Quantum bond vibrations in an acyclic C₁₁H₁₃⁺ skeleton

In a Su–Schrieffer–Heeger model without Coulomb terms, 10 π electrons in all, each of spin ½, move on 11 carbon atoms, bonded along 1–2–3–4–5–6–7–8, 4–11, 6–9–10. The one-electron matrix h has −t on each of the 10 bonds, and each t is the coordinate of its own untruncated oscillator, with the potential (t − 1)²/κ and the quantum ω. In units of an unstrained bond's hopping, κ = 0.5 and ω = 0.05. Enclose the ground energy E, counted from the free oscillators' zero-point energy.

Bounds are rounded outwards (lower ones down, upper ones up), and both terms of a bond's energy are rounded so as to lower it. The tables' gaps come from the printed numbers.

At t = 1, det(x + h) = x(x − 1)(x + 1)(x² − 3)(x⁶ − 6x⁴ + 7x² − 1). The occupied Hückel levels are −2.119, −1.732, −1.159, −1.000, −0.407, which before rounding give −12.835. A Lewis structure that doubles 2–3, 4–11, 5–6, 7–8, 9–10, at t = 1.5, gives E ≤ −5·2.5 = −12.5.

At any geometry the electrons' energy is at least −tr|X| − μ, with X = h − μ, and tr|X| ≤ tr(A + XA⁻¹X)/2 for every matrix A > 0. That is quadratic in the t's, so H lies above a set of softened harmonic oscillators. For μ = 0 and a diagonal A, each atom adds −A/2. A bond gains −ct², with c the mean of 1/A on its two atoms, and its ground energy is −c/(1 − κc) + (ω/2)(√(1 − κc) − 1).
A = 1.9, as in McClelland's bound, gives E ≥ −11·0.95 − 10(0.7143 + 0.0036) = −17.629. Better, take A = 1.4 on the four atoms with one bond, 1.9 on the five atoms with two bonds and 2.3 on the two atoms with three bonds:
three bonds of type 1–2: c = 165/266, 1 − κc = 367/532, energy −0.8992 − 0.0043
one bond of type 1–3: c = 185/322, 1 − κc = 459/644, energy −0.8062 − 0.0039
one bond of type 2–2: c = 10/19, 1 − κc = 14/19, energy −0.7143 − 0.0036
five bonds of type 2–3: c = 210/437, 1 − κc = 332/437, energy −0.6326 − 0.0033
So E ≥ −(4·1.4 + 5·1.9 + 2·2.3)/2 − 3·0.9035 − 1·0.8101 − 1·0.7179 − 5·0.6359 = −17.268.

From above, relaxing the bonds to t = 1 + κp, with p the bond order, moves the levels to −2.72, −2.25, −1.57, −1.46, −0.67, at an elastic cost of 2.271. From the unrounded levels, that determinant gives E ≤ −15.076, and mixing in states with one phonon and one electron–hole pair gives E ≤ −15.089 (20 ms). The unrounded levels' HOMO–LUMO gap goes from 0.407 to 0.665. The tables give upper minus lower bound relative to the upper bound's gain over Hückel, here 2.254. The choice A = |X|, with μ at the Fermi level, makes the inequality exact at one geometry. At the relaxed one its diagonal is 1.22, 1.85, 1.51, 2.13, 1.58, 2.00, 1.79, 1.35, 1.79, 1.35, 1.12. The first two rows are worked above, and each later bound is a separate certificate with a full matrix A.
A | E ≥ | gap
a number | −17.629 | 113%
by number of bonds | −17.268 | 97%
|X| with every t ≈ 1.32 | −15.518 | 19%
|X| at the relaxed geometry | −15.149 | 2.7%
optimized (40 ms) | −15.148 | 2.6%

At the relaxed geometry the comparison potential touches the true one and is convex, so for classical nuclei that geometry is the global minimum (to 10⁻⁶ in energy). The optimized A leaves frequencies of 0.52, 0.55, 0.63, 0.69, 0.69, 0.74, 0.84, 0.85, 0.86, 0.87 times ω. Against the determinant it loses 0.072, 2.0% of that in the potential's minimum and 98.0% in zero-point energy, while the phonon admixture gains 0.013. Uncertified:
bonds | Hückel p | relaxed t | mean t in the lower bound
1–2 | 0.78 | 1.40 | 1.40
2–3 | 0.59 | 1.29 | 1.29
3–4 | 0.52 | 1.26 | 1.26
4–5 | 0.45 | 1.20 | 1.20
4–11 | 0.70 | 1.37 | 1.37
5–6 | 0.73 | 1.40 | 1.39
6–7, 6–9 | 0.43 | 1.19 | 1.19
7–8, 9–10 | 0.90 | 1.46 | 1.46

one change | range of relaxed t | E ≥, relaxed A | E ≥, optimized A | E ≤ | gap
ω = 0.03 | as above | −15.120 | −15.120 | −15.084 | 1.6%
ω = 0.3 | as above | −15.510 | −15.469 | −15.142 | 14%
ω = 0.5 | as above | −15.798 | −15.703 | −15.178 | 22%
ω = 1 | as above | −16.519 | −16.237 | −15.248 | 41%
κ = 0.1 | 1.04 to 1.09 | −13.296 | −13.296 | −13.281 | 3.4%
κ = 0.2 | 1.08 to 1.18 | −13.757 | −13.757 | −13.730 | 3.0%
κ = 0.3 | 1.12 to 1.27 | −14.220 | −14.219 | −14.181 | 2.8%
κ = 1.2 | 1.37 to 2.14 | unstable | −18.452 | −18.324 | 2.3%
κ = 1.5 | 1.43 to 2.44 | unstable | −19.906 | −19.734 | 2.5%